A ring of 20 squares around 1/2 of a flux quantum

· · A · · ·
· B C D E ·
F G ○ H I J
K L M N O ·
P Q R S T ·

A flux f = 1/2 threads the hole ○, and the lettered unit squares are field-free, with Neumann walls. Bound the lowest eigenvalue λ₁ of the continuum magnetic Laplacian.

Bounds, including those on the difference between two levels, are rounded outwards (lower ones down, upper ones up). Gaps and that difference come from the printed bounds.

For an upper bound, let ψ have constant modulus, and let its phase change only across the strips from the hole to the outside: AC, FG and MR of length 2; HIJ of length 3. They add like resistors, to Σ1/length = 11/6, so λ₁ ≤ π²/(20×11/6) ≤ 0.270.

From below, split ψ into its means on the squares and a remainder, which costs at least π². That gives 1/λ₁ ≤ 1/a + 1/π², where a is the lowest level of the squares' graph Laplacian, with the phase π on LM and QR. Less 0.0547, that matrix has these Gaussian pivots:

square | neighbours | diagonal | pivot
A | C | 0.9453 | 0.945
B | C G | 1.9453 | 1.945
C | A B D | 2.9453 | 1.373
D | C E H | 2.9453 | 2.217
E | D I | 1.9453 | 1.494
F | G K | 1.9453 | 1.945
G | B F L | 2.9453 | 1.643
H | D I N | 2.9453 | 2.329
I | E H J O | 3.9453 | 2.524
J | I | 0.9453 | 0.549
K | F L P | 2.9453 | 2.265
L | G K M Q | 3.9453 | 2.540
M | L N R | 2.9453 | 2.552
N | H M O S | 3.9453 | 2.940
O | I N T | 2.9453 | 1.610
P | K Q | 1.9453 | 1.347
Q | L P R | 2.9453 | 1.296
R | M Q S | 2.9453 | 1.286
S | N R T | 2.9453 | 1.368
T | O S | 1.9453 | 0.00092

All 20 are positive, so a > 0.0547 and λ₁ ≥ 0.0543. On Crouzeix–Raviart triangles of diameter h:

h | edges | Liu's bound | linear Ritz | gap/Ritz | time
1 | 133 | 0.0616 | 0.0844 | 27% | 10 ms
1/2 | 506 | 0.0674 | 0.0767 | 12% | 30 ms
1/4 | 1972 | 0.0700 | 0.0738 | 5.1% | 50 ms
1/8 | 7784 | 0.0711 | 0.0727 | 2.2% | 0.3 s

Given Liu's bound on a higher level, Lehmann–Goerisch with quartic elements encloses two.

f | graph bound | given | λ₁ | λ₂ | strips' bound
1/10 | 0.00316 | λ₃ ≥ 0.449 | 0.004049 to 0.004050 | 0.2841 to 0.2842 | 3π²/2750 ≤ 0.0108
1/5 | 0.0123 | λ₃ ≥ 0.491 | 0.01595 to 0.01596 | 0.2430 to 0.2431 | 6π²/1375 ≤ 0.0431
3/10 | 0.0270 | λ₃ ≥ 0.535 | 0.03480 to 0.03481 | 0.1988 to 0.1990 | 27π²/2750 ≤ 0.0970
2/5 | 0.0443 | λ₃ ≥ 0.57 | 0.05768 to 0.05770 | 0.1597 to 0.1598 | 24π²/1375 ≤ 0.173
9/20 | 0.0514 | λ₃ ≥ 0.581 | 0.06758 to 0.06759 | 0.1456 to 0.1457 | 243π²/11000 ≤ 0.219
1/2 | 0.0543 | λ₃ ≥ 0.585 | 0.07186 to 0.07187 | 0.1399 to 0.1400 | 3π²/110 ≤ 0.270

At f = 1/2 they avoid crossing by 0.0680 to 0.0682, and the lower quartic state has these probabilities, in percent and uncertified:

  ·   · 0.4   ·   ·   ·
  · 0.3 0.5 3.0 5.0   ·
3.5 2.4   ○ 5.1 6.2 7.0
5.0 5.2 6.3 7.0 7.4   ·
6.1 6.5 7.1 7.8 8.2   ·